Heat-bath dynamics of the paths of a 3-state Markov chain

A doubly infinite sequence of the letters a, b, c is a stationary Markov chain, whose transition matrix is [[1,2,1], [2,0,2], [2,1,1]]/4. At rate 1 each site is redrawn given all the others. Bound the generator's gap Δ in equilibrium.

All bounds are rounded outwards (lower ones down, upper ones up). The percentage width comes from the printed bounds, as does the percentage after “at least”, which is rounded down.

Minus the generator is H = Σhᵢ, with projectors hᵢ = 1 − (conditional average over site i). In each context, with a dot for that site, the odds of a:b:c are
1:4:2 in a·a
2:0:1 in a·b b·b
1:4:1 in a·c
1:0:2 in b·a
1:0:1 in b·c
1:1:1 in c·a
4:0:1 in c·b
2:2:1 in c·c
The moves connect all fillings of 2 or more sites, so only constants are invariant.

Path coupling gives Δ ≥ κ if a one-site difference between two copies always heals faster, by κ, than it spreads. The same update rule extends to forbidden configurations, so the copies may pass through those. The difference heals at rate 1, and spreads at the total variation by which it shifts a neighbour's law. When the site beyond is a, b, c, that is:
difference | left | right | worst total
a/b | 4/7, 1/3, 7/15 | 4/7, 0, 2/3 | 26/21
a/c | 5/42, 1/6, 2/15 | 5/21, 2/15, 4/15 | 13/30
b/c | 2/3, 1/6, 2/5 | 1/3, 2/15, 2/5 | 16/15
So κ = 1 − 26/21 = −5/21, which fails.

H² is H plus anticommutators, and only nearby ones can be negative. They obey {hᵢ,hⱼ} ≥ −c(hᵢ + hⱼ), with c the largest canonical correlation below 1 between the two sites, given the rest. The leading cases, one for each nonzero value:
context | joint weights | c²
a··a | [[1,4,2], [4,0,8], [2,2,2]] | 7938x² − 2745x + 32 = 0, x = 0.334
a··b | [[2,0,1], [8,0,4], [4,0,1]] | 1/63
a··c | [[1,4,1], [4,0,4], [2,2,1]] | 3780x² − 1497x + 16 = 0, x = 0.385
b··a | [[1,4,2], [0,0,0], [2,2,2]] | 1/14
b··b | [[2,0,1], [0,0,0], [4,0,1]] | 2²/(3·5·6·2) = 1/45
b··c | [[1,4,1], [0,0,0], [2,2,1]] | 1/12
c··a | [[1,4,2], [1,0,2], [1,1,1]] | 4725x² − 1140x + 16 = 0, x = 0.226
c··b | [[4,0,2], [4,0,2], [4,0,1]] | 4/225
c··c | [[2,8,2], [2,0,2], [2,2,1]] | 1125x² − 310x + 4 = 0, x = (31 + √781)/225
So c ≤ 0.621: H² ≥ (1 − 2c)H has coefficient −0.242 and fails.

The transfer matrix on a, b, c is [[1,2,1], [2,0,2], [2,1,1]]/4. From (4x + 1)²(x − 1) = 0 its top eigenvalue is 1, with left vector (10, 7, 8) and right (1, 1, 1). So P(aa) = 1/10, P(ab) = 1/5, P(ac) = 1/10, P(ba) = 7/50, P(bc) = 7/50, P(ca) = 4/25, P(cb) = 2/25, P(cc) = 2/25.

Upper bounds. A test function Σₓe^(ikx)uₓ gives Δ ≤ f/S, its Dirichlet form over its variance, per site. Below, [w] is 1 where the string w occurs and 0 elsewhere. For u = [b] at k = π, f sums probability × rate × |change|² over one direction of each move that contributes: a(b→a)a 1/10 × 1/7 × 1; a(b→a)c 1/10 × 1/6 × 1; a(c→b)a 1/20 × 4/7 × 1; a(c→b)c 1/40 × 2/3 × 1; c(b→a)a 1/25 × 1/3 × 1; c(b→a)c 1/25 × 2/5 × 1; c(c→b)a 1/25 × 1/3 × 1; c(c→b)c 1/50 × 2/5 × 1. S is the Fourier sum of the covariances at all distances. The best few distinct bounds from each length of string, with k the best multiple of π/2 or π/3 for each u:
u | mean | covariance at distance 0, 1, … | k | S | f | Δ ≤
[a] | 2/5 | 6/25, −3/50, 3/200 | π | 2/5 | 797/4200 | 0.475
[b] | 7/25 | 126/625, −49/625, 133/5000 | π | 98/225 | 111/875 | 0.292
[a] − [b] | 3/25 | 416/625, −159/625, 107/1250 | π | 64/45 | 0.437 | 0.308
[b] − [c] | −1/25 | 374/625, −177/1250, 167/5000 | π | 218/225 | 0.456 | 0.471
[ab] | 1/5 | 4/25, −1/25, 1/100 | π | 4/15 | 347/2625 | 347/700
[ba] | 7/50 | 301/2500, −49/2500, 77/5000 | π | 21/100 | 1123/8400 | 0.637
[aba] | 1/10 | 9/100, −1/100, 3/200 | π | 3/20 | 0.1334 | 0.890
[bab] | 7/100 | 651/10000, −49/10000, 63/5000 | π | 413/3600 | 419/4200 | 0.870
Optimizing u on 2, 3, 4, 5, 6 sites (5, 14, 38, 104, 284 parameters, 0.3 s) gives Δ ≤ 0.276, 0.2595, 0.2592, 0.2592, 0.2592 at k = π.

Lower bounds. Let εₘ be the least nonzero level of m consecutive terms with the worst fixed boundary. Terms more than 1 apart commute, so their products are ≥ 0, and ‖h‖ ≤ 1. Squaring the block and adding its translates, as Knabe did, then gives Δ ≥ (mεₘ − 1)/(m − 1). Gosset and Mozgunov's weights j(m + 1 − j) on the terms give (35/32)(ε₅ − 1/7) at m = 5. A semidefinite program also finds a γ for which H² − γH splits into positive m-term pieces and positive distant products, so Δ ≥ γ.
m | largest matrix | εₘ ≥ | that boundary | Knabe | Gosset–Mozgunov | unknowns in the program | γ | seconds
2 | 8 | 0.3794 | a…c | none | none | 17 | fails (≈ −0.045) | 0.02
3 | 22 | 0.3469 | a…c | 0.0203 | 0.0651 | 178 | 0.224 | 0.06
4 | 60 | 0.3193 | a…c | 0.0924 | 0.142 | 1470 | 0.2576 | 1
5 | 164 | 0.3025 | c…c | 0.128 | 0.174 | – | not run | 0.07

So 0.2576 ≤ Δ ≤ 0.2592, a width of 0.62% of the upper bound. The level ε₅ exceeds Δ by at least 16%.